Tsirelson's bound for a Bell operator with 5 + 4 observables

Hermitian operators Aᵢ on one system and Bⱼ on another all square to 1. Let E₀ be the least mean of H over all such operators and all states. Does the bound for numbers ±1 still hold?
  (a) H = A₁(B₁ + B₂ + B₃) + A₂(B₁ − B₂ − B₄) + A₃(B₂ − B₃ − B₄) + A₄(B₂ + B₃ + B₄) + A₅(B₃ − B₄)
  (b) H = A₁(2B₁ + 2B₂ + B₃) + A₂(2B₁ + 2B₂ + B₄) + A₃(2B₂ + 2B₃ − B₄) + A₄(2B₂ + 2B₃ − 2B₄) + A₅(2B₃ + 2B₄)
  (c) H = A₁(B₁ + B₂ + 3B₃) + A₂(2B₁ − 3B₂ + 3B₄) + A₃(3B₂ − 3B₃ + 3B₄) + A₄(B₂ − B₃ + 3B₄) + A₅(B₃ + B₄)

Bounds are rounded outwards (lower ones down, upper ones up). Percentages come from the rounded numbers as printed.

(a) Write H = Σ AᵢCᵢ. With numbers ±1, the best A's give −Σ|Cᵢ|, and B₁ = 1 loses nothing. The signs of the B's give Σ|Cᵢ| = 8 for ++++, 8 for +++−, 6 for ++−+, 6 for ++−−, 6 for +−++, 8 for +−+−, 6 for +−−+, 8 for +−−−. So classically H ≥ −8.

For operators, with braces for anticommutators,
  C₁² = 3 + {B₁, B₂} + {B₁, B₃} + {B₂, B₃}
  C₂² = 3 − {B₁, B₂} − {B₁, B₄} + {B₂, B₄}
  C₃² = 3 − {B₂, B₃} − {B₂, B₄} + {B₃, B₄}
  C₄² = 3 + {B₂, B₃} + {B₂, B₄} + {B₃, B₄}
  C₅² = 2 − {B₃, B₄}
Weights are chosen roughly in proportion to 1/√⟨Cᵢ²⟩ at a numerical minimum of ⟨H⟩. The anticommutators cancel or fit into squares: W = C₁² + C₂² + 2C₃² + C₄² + 2C₅² = 19 + {B₁, B₃} − {B₁, B₄} + {B₃, B₄} = 22 − [(B₁ − B₃ + B₄)²] ≤ 22. As ⟨AᵢCᵢ⟩² ≤ ⟨Cᵢ²⟩, Cauchy–Schwarz gives ⟨H⟩² ≤ (1 + 1 + 1/2 + 1 + 1/2)·22 = 88, and E₀ ≥ −2√22 ≥ −9.3809.

In a singlet, spin components along unit vectors a and b have the mean product −a·b, so an Aᵢ along Cᵢ gives minus its length. With Pauli matrices Z and X, take B₁ = Z, B₂ = (1/2)Z + (√3/2)X, B₃ = (1/2)Z + (√3/2)X, B₄ = −(1/2)Z + (√3/2)X. Then
  C₁ = 2Z + √3 X, of length √7
  C₂ = Z − √3 X, of length 2
  C₃ = (1/2)Z − (√3/2)X, of length 1
  C₄ = (1/2)Z + (3√3/2)X, of length √7
  C₅ = Z, of length 1
and ⟨H⟩ = −4 − 2√7 ≤ −9.2915, which breaks the classical bound.

Hence −9.3809 ≤ E₀ ≤ −9.2915, a gap of 6.9% of the trial state's violation of the classical bound (9.2915 − 8 = 1.2915).

(b) The signs of the B's give Σ|Cᵢ| = 19 for ++++, 19 for +++−, 11 for ++−+, 13 for ++−−, 9 for +−++, 5 for +−+−, 13 for +−−+, 11 for +−−−. So classically H ≥ −19.

For operators,
  C₁² = 9 + 4{B₁, B₂} + 2{B₁, B₃} + 2{B₂, B₃}
  C₂² = 9 + 4{B₁, B₂} + 2{B₁, B₄} + 2{B₂, B₄}
  C₃² = 9 + 4{B₂, B₃} − 2{B₂, B₄} − 2{B₃, B₄}
  C₄² = 12 + 4{B₂, B₃} − 4{B₂, B₄} − 4{B₃, B₄}
  C₅² = 8 + 4{B₃, B₄}
Then W = C₁² + C₂² + C₃² + C₄² + 2C₅² = 55 + 8{B₁, B₂} + 2{B₁, B₃} + 2{B₁, B₄} + 10{B₂, B₃} − 4{B₂, B₄} + 2{B₃, B₄} = 96 − [(−2B₁ + 4B₂ − 2B₃ + B₄)² + 6(B₁ − B₃)² + 2(B₂ − B₃)²] ≤ 96. So ⟨H⟩² ≤ (1 + 1 + 1 + 1 + 1/2)·96 = 432, and E₀ ≥ −12√3 ≥ −20.7847.

Take B₁ = Z, B₂ = Z, B₃ = Z, B₄ = X. Then
  C₁ = 5Z, of length 5
  C₂ = 4Z + X, of length √17
  C₃ = 4Z − X, of length √17
  C₄ = 4Z − 2X, of length 2√5
  C₅ = 2Z + 2X, of length 2√2
and ⟨H⟩ = −5 − 2√2 − 2√5 − 2√17 ≤ −20.5467, which breaks the classical bound.

Hence −20.7847 ≤ E₀ ≤ −20.5467, a gap of 15% of the trial state's violation of the classical bound (20.5467 − 19 = 1.5467).

(c) The signs of the B's give Σ|Cᵢ| = 15 for ++++, 15 for +++−, 17 for ++−+, 11 for ++−−, 17 for +−++, 19 for +−+−, 17 for +−−+, 13 for +−−−. So classically H ≥ −19.

For operators,
  C₁² = 11 + {B₁, B₂} + 3{B₁, B₃} + 3{B₂, B₃}
  C₂² = 22 − 6{B₁, B₂} + 6{B₁, B₄} − 9{B₂, B₄}
  C₃² = 27 − 9{B₂, B₃} + 9{B₂, B₄} − 9{B₃, B₄}
  C₄² = 11 − {B₂, B₃} + 3{B₂, B₄} − 3{B₃, B₄}
  C₅² = 2 + {B₃, B₄}
Then W = 2C₁² + C₂² + C₃² + C₄² + 6C₅² = 94 − 4{B₁, B₂} + 6{B₁, B₃} + 6{B₁, B₄} − 4{B₂, B₃} + 3{B₂, B₄} − 6{B₃, B₄} = 130 − [(3/2)(−2B₁ − B₂ + 2B₃ + 2B₄)² + (B₁ + B₂)² + (1/8)(7B₂ + 8B₃)² + (3/8)B₂²] ≤ 130. So ⟨H⟩² ≤ (1/2 + 1 + 1 + 1 + 1/6)·130 = 1430/3, and E₀ ≥ −21.8327.

Take B₁ = Z, B₂ = −(4/5)Z − (3/5)X, B₃ = (3/5)Z + (4/5)X, B₄ = (5/13)Z − (12/13)X. Then
  C₁ = 2Z + (9/5)X, of length √181/5
  C₂ = (361/65)Z − (63/65)X, of length √134290/65
  C₃ = −(198/65)Z − (453/65)X, of length 3√27157/65
  C₄ = −(16/65)Z − (271/65)X, of length √73697/65
  C₅ = (64/65)Z − (8/65)X, of length 8√65/65
and ⟨H⟩ ≤ −21.1031, which breaks the classical bound.

Hence −21.8327 ≤ E₀ ≤ −21.1031, a gap of 35% of the trial state's violation of the classical bound (21.1031 − 19 = 2.1031).